The Lipkin–Meshkov–Glick model with 40 fermions: bounds from sums of squares

40 fermions occupy two 40-fold levels a distance 60 apart, in the multiplet of largest quasi-spin. They have the pair-scattering term −(S₊² + S₋²)/2 and an exchange term −(S_x² + S_y²). On the 41 states of S = 20, with [S_x, S_y] = iS_z,
H = −2 S_x² + 60 S_z.
Bound the lowest eigenvalue E.

Bounds are rounded outwards (lower ones down, upper ones up). Gaps and percentages come from the printed numbers, unless stated otherwise.

A coherent state along the unit vector n has ⟨S_x²⟩ = 390 n_x² + 10, so ⟨H⟩ = −780 n_x² + 1200 n_z − 20. At n = (0.64, 0, −√0.5904), E ≤ −1261.53. At the unrounded minimum the curvatures of ⟨H⟩/S are 31.85 and 78.00, so harmonic fluctuations would lower its −1261.538 by (√78.00 − √31.85)²/4, to −1264.079 (uncertified). With m the projection on the unrounded best n, the states m = 19 and 18 lie 54.9 and 109 above m = 20, and |⟨20|H|18⟩| ≈ 16.5. Mixing m ≥ 18 gives E ≤ −1264.008, m ≥ 16 gives E ≤ −1264.341, m ≥ 12 gives E ≤ −1264.470 and m ≥ 4 gives E ≤ −1264.496.

Berezin–Lieb. H is an integral over coherent-state projectors, which resolve the identity, of a function found by S_x → 21 n_x and S_x² → 21·21.5 n_x² − 10.5. So E is at least that function's minimum on the sphere. The function is −903 n_x² + 1260 n_z + 21. Adding 903 (n² − 1) and completing squares, E ≥ 21 − 903 − 630²/903 ≥ −1321.54.

Real squares. Adding 2 times the Casimir S_x² + S_y² + S_z² = 420 gives H + 840 = 2 S_y² + 2 S_z² + 60 S_z. Completing each square, E ≥ −840 − 30²/2 ≥ −1290.00. Equality would need the sharp values S_y = 0 and S_z = −15, against ΔS_x ΔS_y ≥ |⟨S_z⟩|/2 = 7.5.

Complex squares are positive too, and bring in the commutators:
A = 0.003 S_x − 0.077 iS_y, A†A = 0.000009 S_x² + 0.005929 S_y² + 0.000231 S_z,
B = 2.003 S_z + 29.9615, B†B = 4.012009 S_z² + 120.025769 S_z + 897.69148225.
With 2.003 times the Casimir,
H + 841.26 = 0.003 S_x² + 2.003 S_y² + 2.003 S_z² + 60 S_z = A†A/0.003 + B†B/2.003 + r S_y² − 29.9615²/2.003,
where r = 2.003 − 0.077²/0.003 ≈ 0.027 > 0. So E ≥ −841.26 − 29.9615²/2.003 ≥ −1289.44.

Diagonalization gives E ≤ −1264.841, which is about 3.30 below the best coherent state's −1261.538. Gaps are shares of that 3.30. The ground state's unrounded moments give ⟨A†A/0.003⟩ ≈ 9.6, ⟨B†B/2.003⟩ ≈ 15 and ⟨r S_y²⟩ ≈ 0.14. The harmonic estimate is too high by 23%. The best sums of squares of polynomials of degree d in the spin give these bounds, beside the (uncertified) moments of their dual solutions. Each row has its own certificate, which isn't printed, so d = 1 can beat the rounded squares above.
d | operators | E ≥ | gap | ⟨S_x²⟩ | ⟨S_y²⟩ | ⟨S_z²⟩ | ⟨S_z⟩ | time
1 | 4 | −1289.426 | 745% | 195.94 | 0.29 | 223.77 | −14.96 | 20 ms
2 | 9 | −1265.891 | 32% | 158.43 | 4.58 | 256.99 | −15.82 | 60 ms
3 | 16 | −1265.014 | 5.2% | 158.66 | 5.16 | 256.18 | −15.79 | 0.2 s
4 | 25 | −1264.858 | 0.52% | 158.60 | 5.24 | 256.16 | −15.79 | 0.4 s
exact | – | −1264.842 | – | 158.49 | 5.24 | 256.27 | −15.80 | –

For other spins, with the linear terms multiplied by S/20, the energy, that scale and each method's gap are below. The row S = 20 uses the figures above, and the others unrounded ones.
S | E ≤ | scale | Berezin–Lieb | real squares | d = 1 | d = 2
5 | −83.49 | 2.25 | 643% | 206% | 187% | 0.43%
10 | −321.63 | 3.22 | 870% | 338% | 322% | 5.9%
20 | −1264.84 | 3.30 | 1718% | 762% | 745% | 32%
40 | −5027.93 | 5.15 | 2183% | 1012% | 1000% | 25%
80 | −20054.97 | 9.69 | 2299% | 1084% | 1077% | 12%